Charge transfer with three strictly correlated electrons on 8 sites of a honeycomb lattice

A finite lattice model has three electrons, at most one per site. Along two unit vectors at 60°, the sites are A (4,0), B (4,1), C (2,2), D (3,2), E (0,3), F (1,3), G (1,4), H (0,5):

       A
        B
     C D
  E F
     G
    H

The softened Coulomb pair energy 120/√(r² + 1) is rounded to w = 85, 60, 54, 42, 38, 33, 32, 29, 26 at squared distances r² = 1, 3, 4, 7, 9, 12, 13, 16, 21. For 0 ≤ x ≤ 0.7 the mean occupations are ρ = A 0.2, B x, C 0.05 + x, D 0.7 − x, E 0.8 − x, F 0.65, G 0.2, H 0.4. A plan is a mixture of configurations (lists of occupied sites) with these means, and V(x) is the least mean repulsion of any plan.

The pair energies are
   B  C  D  E  F  G  H
A 85 54 60 32 38 32 26
B    60 85 33 42 38 29
C       85 60 85 60 42
D          42 60 54 38
E             85 60 54
F                85 60
G                   85

Lower bounds. For a potential u on the sites, let c be the least of repulsion minus summed u over the 56 configurations. Averaging over a plan gives V(x) ≥ c + Σ u_i ρ_i(x), a line of slope u_B + u_C − u_D − u_E. Each u below is optimal at the stated x, and a configuration that attains c is in brackets.
1. At x = 0, u = (0, 7, 56, 34, 75, 99, 68, 46) has c = 124 − 145 = −21 (AFH) and Σuρ = 182.95 − 46x, so V ≥ 161.95 − 46x.
2. At x = 0.7, u = (0, 10, 66, 37, 32, 66, 35, 10) has c = 177 − 132 = 45 (ACF) and Σuρ = 108.7 + 7x, so V ≥ 153.7 + 7x.
3. Lines 1 and 2 cross at x ≈ 0.16, where u = (0, 7, 58, 34, 39, 65, 34, 10) has c = 146 − 97 = 49 (ACE) and Σuρ = 110.95 − 8x, so V ≥ 159.95 − 8x.
4. Lines 1 and 3 cross at x ≈ 0.05, where u = (0, 7, 56, 34, 39, 63, 32, 10) has c = 146 − 95 = 51 (ACE) and Σuρ = 109.15 − 10x, so V ≥ 160.15 − 10x.
5. Lines 2 and 3 cross at x ≈ 0.42, where u = (0, 10, 61, 37, 34, 68, 37, 5) has c = 177 − 129 = 48 (ACF) and Σuρ = 109.75, so V ≥ 157.75.
6. Lines 3 and 5 cross at x ≈ 0.28, where u = (0, 7, 58, 34, 34, 65, 34, 5) has c = 146 − 92 = 54 (ACE) and Σuρ = 104.95 − 3x, so V ≥ 158.95 − 3x.
7. Lines 2 and 5 cross at x ≈ 0.58, where u = (0, 10, 66, 37, 34, 68, 37, 10) has c = 177 − 134 = 43 (ACF) and Σuρ = 112 + 5x, so V ≥ 155 + 5x.

Upper bounds. At both ends, and wherever the highest line changes, a plan attains it:
x = 0: 0.4 DEF + 0.2 AFH + 0.2 DEG + 0.1 DEH + 0.05 CEH + 0.05 EFH costs 0.4·187 + 0.2·124 + 0.2·156 + 0.1·134 + 0.05·156 + 0.05·199 = 161.95.
Lines 1 and 4, x = 1.8/36 = 0.05: 0.4 DEF + 0.2 AFH + 0.2 DEG + 0.1 CEH + 0.05 BFH + 0.05 DEH costs 0.4·187 + 0.2·124 + 0.2·156 + 0.1·156 + 0.05·131 + 0.05·134 = 159.65.
Lines 4 and 3, x = 0.2/2 = 0.1: 0.35 DEF + 0.2 DEG + 0.15 AFH + 0.1 BFH + 0.1 CEH + 0.05 ACE + 0.05 DFH costs 0.35·187 + 0.2·156 + 0.15·124 + 0.1·131 + 0.1·156 + 0.05·146 + 0.05·158 = 159.15.
Lines 3 and 6, x = 1/5 = 0.2: 0.25 DEF + 0.2 BFH + 0.15 ACE + 0.15 DFH + 0.1 CEG + 0.1 DEG + 0.05 AFH costs 0.25·187 + 0.2·131 + 0.15·146 + 0.15·158 + 0.1·180 + 0.1·156 + 0.05·124 = 158.35.
Lines 6 and 5, x = 1.2/3 = 0.4: 0.25 BFH + 0.15 BCE + 0.15 DEF + 0.15 DFH + 0.1 ACF + 0.1 ACG + 0.1 CEG costs 0.25·131 + 0.15·153 + 0.15·187 + 0.15·158 + 0.1·177 + 0.1·146 + 0.1·180 = 157.75.
Lines 5 and 7, x = 2.75/5 = 0.55: 0.25 BFH + 0.15 BCE + 0.15 BCF + 0.15 DFH + 0.1 ACF + 0.1 ACG + 0.1 CEG costs 0.25·131 + 0.15·153 + 0.15·187 + 0.15·158 + 0.1·177 + 0.1·146 + 0.1·180 = 157.75.
Lines 7 and 2, x = 1.3/2 = 0.65: 0.25 BCF + 0.25 BFH + 0.2 ACG + 0.15 BCE + 0.1 CFH + 0.05 DFH costs 0.25·187 + 0.25·131 + 0.2·146 + 0.15·153 + 0.1·187 + 0.05·158 = 158.25.
x = 0.7: 0.3 BCF + 0.25 BFH + 0.2 ACG + 0.1 BCE + 0.1 CFH + 0.05 BCH costs 0.3·187 + 0.25·131 + 0.2·146 + 0.1·153 + 0.1·187 + 0.05·131 = 158.6.
Mixing neighbouring plans attains it in between, so V is exact throughout. Its greatest sag below its end-to-end chord is 2.64, and relative to that the largest gap was 148% with 2 lines, 43% with 3 or 4, 14% with 5 and 5.4% with 6.

At a kink two potentials are optimal, so their difference stops a combination of counts n from fluctuating:
x | slope | in every optimal plan
0.05 | −46 → −10 | n(ABCD) = 1
0.1 | −10 → −8 | n(CFG) = 1
0.2 | −8 → −3 | n(EH) = 1
0.4 | −3 → 0 | n(AEH) = 1
0.55 | 0 → 5 | n(CH) = 1
0.65 | 5 → 7 | n(EFG) = 1
For any bias b between −46 and −10, V(x) − bx is least at x = 0.05.